Bounds on the spin states of a dimer of σ-bonded four-orbital ions with eight electrons

The cluster has eight orbitals and eight electrons, with model parameters in eV:
- ion A: orbitals σ, a, b and c at ε = 0, with a, b and c raised by 0.5; U = 3, J = 0.7
- ion B: orbitals σ, a, b and c at ε = −2, with a, b and c raised by 0.5; U = 3, J = 0.7
Each atom has Σ εᵢnᵢ + U Σ nᵢ↑nᵢ↓, plus Kanamori's (U − 5J/2)nᵢnⱼ − 2J Sᵢ·Sⱼ + J(c†ᵢ↑c†ᵢ↓cⱼ↓cⱼ↑ + h.c.) for each pair of its orbitals. The hopping −t Σσ (c†ᵢσ cⱼσ + h.c.) has t = 0.2 for A(σ)–B(σ).

E(S) is this finite model's lowest energy with total spin S, measured from 5.8 eV, the rounded minimum without hopping. Which spin is lowest, and how much of the Hilbert space does a proof need?

Bounds are rounded outwards (lower ones down, upper ones up, after a tiny safety margin that can shift even round values). Unless stated otherwise, differences and percentages come from the printed numbers, and those marked ≤ are rounded up.

Write n(s) for an atom with n electrons and spin s. The atomic multiplets used below are
- A: 3(3/2) at 4.2; 3(1/2) at 6.3; 4(2) at 6.9; 4(1) at 9.7; 4(0) at 11.1; 5(3/2) at 14.7; 5(1/2) at 16.8
- B: 3(3/2) at −1.8; 3(1/2) at 0.3; 4(2) at −1.1; 4(1) at 1.7; 4(0) at 3.1; 5(3/2) at 4.7; 5(1/2) at 6.8

Sort the states of spin S into classes by the multiplet on each atom. If a state's parts have lengths xₖ, then ⟨H⟩ ≥ Σ fₖxₖ² − 2Σ τₖₗxₖxₗ, where fₖ is class k's atomic energy and τₖₗ, for l < k, is the norm of the hopping between two classes. So this comparison matrix's lowest eigenvalue bounds E(S) from below. H also conserves the parity of the electron count in each of {A(σ), B(σ)}, A(a), A(b), A(c), B(a), B(b) and B(c), so each parity sector can have its own matrix, and E(S) is at least the least of their bounds. Numerically a lowest state lies in (even, odd, odd, odd, odd, odd, odd) for S = 0 and 3. There the matrix has seven classes for S = 0 and five classes for S = 3.

class | A B | f | τ to earlier rows, S = 0 | τ to earlier rows, S = 3 | x² at the bound, S = 0 | true weight
1 | 4(2) 4(2) | 0 | – | – | 0.994 | 0.994
2 | 4(1) 4(2) | 2.8 | no such state | – | – | –
3 | 4(2) 4(1) | 2.8 | no such state | – | – | –
4 | 3(3/2) 5(3/2) | 3.1 | 0.224 to 1 | 0.141 to 1, 0.173 to 2, 0.173 to 3 | 0.005 | 0.005
5 | 4(1) 4(1) | 5.6 | 0.173 to 4 | no such state | 0.00001 | 0.00001
6 | 5(3/2) 3(3/2) | 7.1 | 0.224 to 1, 0.173 to 5 | 0.141 to 1, 0.173 to 2, 0.173 to 3 | 0.001 | 0.001
7 | 3(1/2) 5(1/2) | 7.3 | 0.245 to 5 | no such state | <10⁻⁵ | <10⁻⁵
8 | 4(0) 4(0) | 8.4 | 0.141 to 7 | no such state | <10⁻⁵ | <10⁻⁵
9 | 5(1/2) 3(1/2) | 11.3 | 0.245 to 5, 0.141 to 8 | no such state | <10⁻⁵ | <10⁻⁵

With their entries unrounded, the matrices' lowest eigenvalues are at least −0.02309 and −0.00934. Next, keep all states below a cut in f. Alone they give an upper bound. Keeping their coupling to the rest, whose own block is replaced by floors from its comparison matrix, gives a lower bound. For S = 0 the cuts keep 1, 4, 98 and 963 of 1764 states. The last row is a verified diagonalization, and the others took 73 s in all.

method | E(0) | E(1) | E(2) | E(3)
classes by charge alone | ≥ −0.0425 | ≥ −0.0425 | ≥ −0.0425 | ≥ −0.0424
classes by multiplet | ≥ −0.0231 | ≥ −0.0209 | ≥ −0.0163 | ≥ −0.0094
classes by multiplet and parity | ≥ −0.0231 | ≥ −0.0209 | ≥ −0.0163 | ≥ −0.0094
cut at 1 eV | [−0.0231, 0.0001] | [−0.0209, 0.0001] | [−0.0163, 0.0001] | [−0.0094, 0.0001]
cut at 3 eV | [−0.0231, 0.0001] | [−0.0209, 0.0001] | [−0.0163, 0.0001] | [−0.0094, 0.0001]
cut at 6 eV | [−0.0231, −0.0160] | [−0.0209, −0.0144] | [−0.0163, −0.0112] | [−0.0094, −0.0064]
cut at 10 eV | [−0.0231, −0.0230] | [−0.0209, −0.0208] | [−0.0163, −0.0162] | [−0.0094, −0.0093]
all states | [−0.02309, −0.02308] | [−0.02082, −0.02081] | [−0.01625, −0.01624] | [−0.00934, −0.00933]

For S = 0 the multiplet bound in the sector shown is tight to 10⁻⁶ eV before rounding. The ground state is a singlet, as the same diagonalization puts the spins not shown at or above −0.001 eV, and the triplet is 2.26 to 2.28 meV higher. Given its upper bound, the rows down to classes by multiplet already exclude the other spins shown.

With every hopping scaled, the bound by multiplet and parity and a numerical eigenvector give these brackets.

factor | E(0) | E(1) | E(2) | E(3) | width/|E(0)|
0.25 | [−0.00145, −0.00144] | [−0.00131, −0.00130] | [−0.00102, −0.00101] | [−0.00058, −0.00057] | –
0.5 | [−0.00579, −0.00578] | [−0.00522, −0.00521] | [−0.00406, −0.00405] | [−0.00233, −0.00232] | ≤0.18%
1.5 | [−0.05171, −0.05170] | [−0.04674, −0.04672] | [−0.03665, −0.03664] | [−0.02121, −0.02120] | ≤0.02%
2 | [−0.09137, −0.09135] | [−0.08283, −0.08279] | [−0.06537, −0.06532] | [−0.03819, −0.03818] | ≤0.03%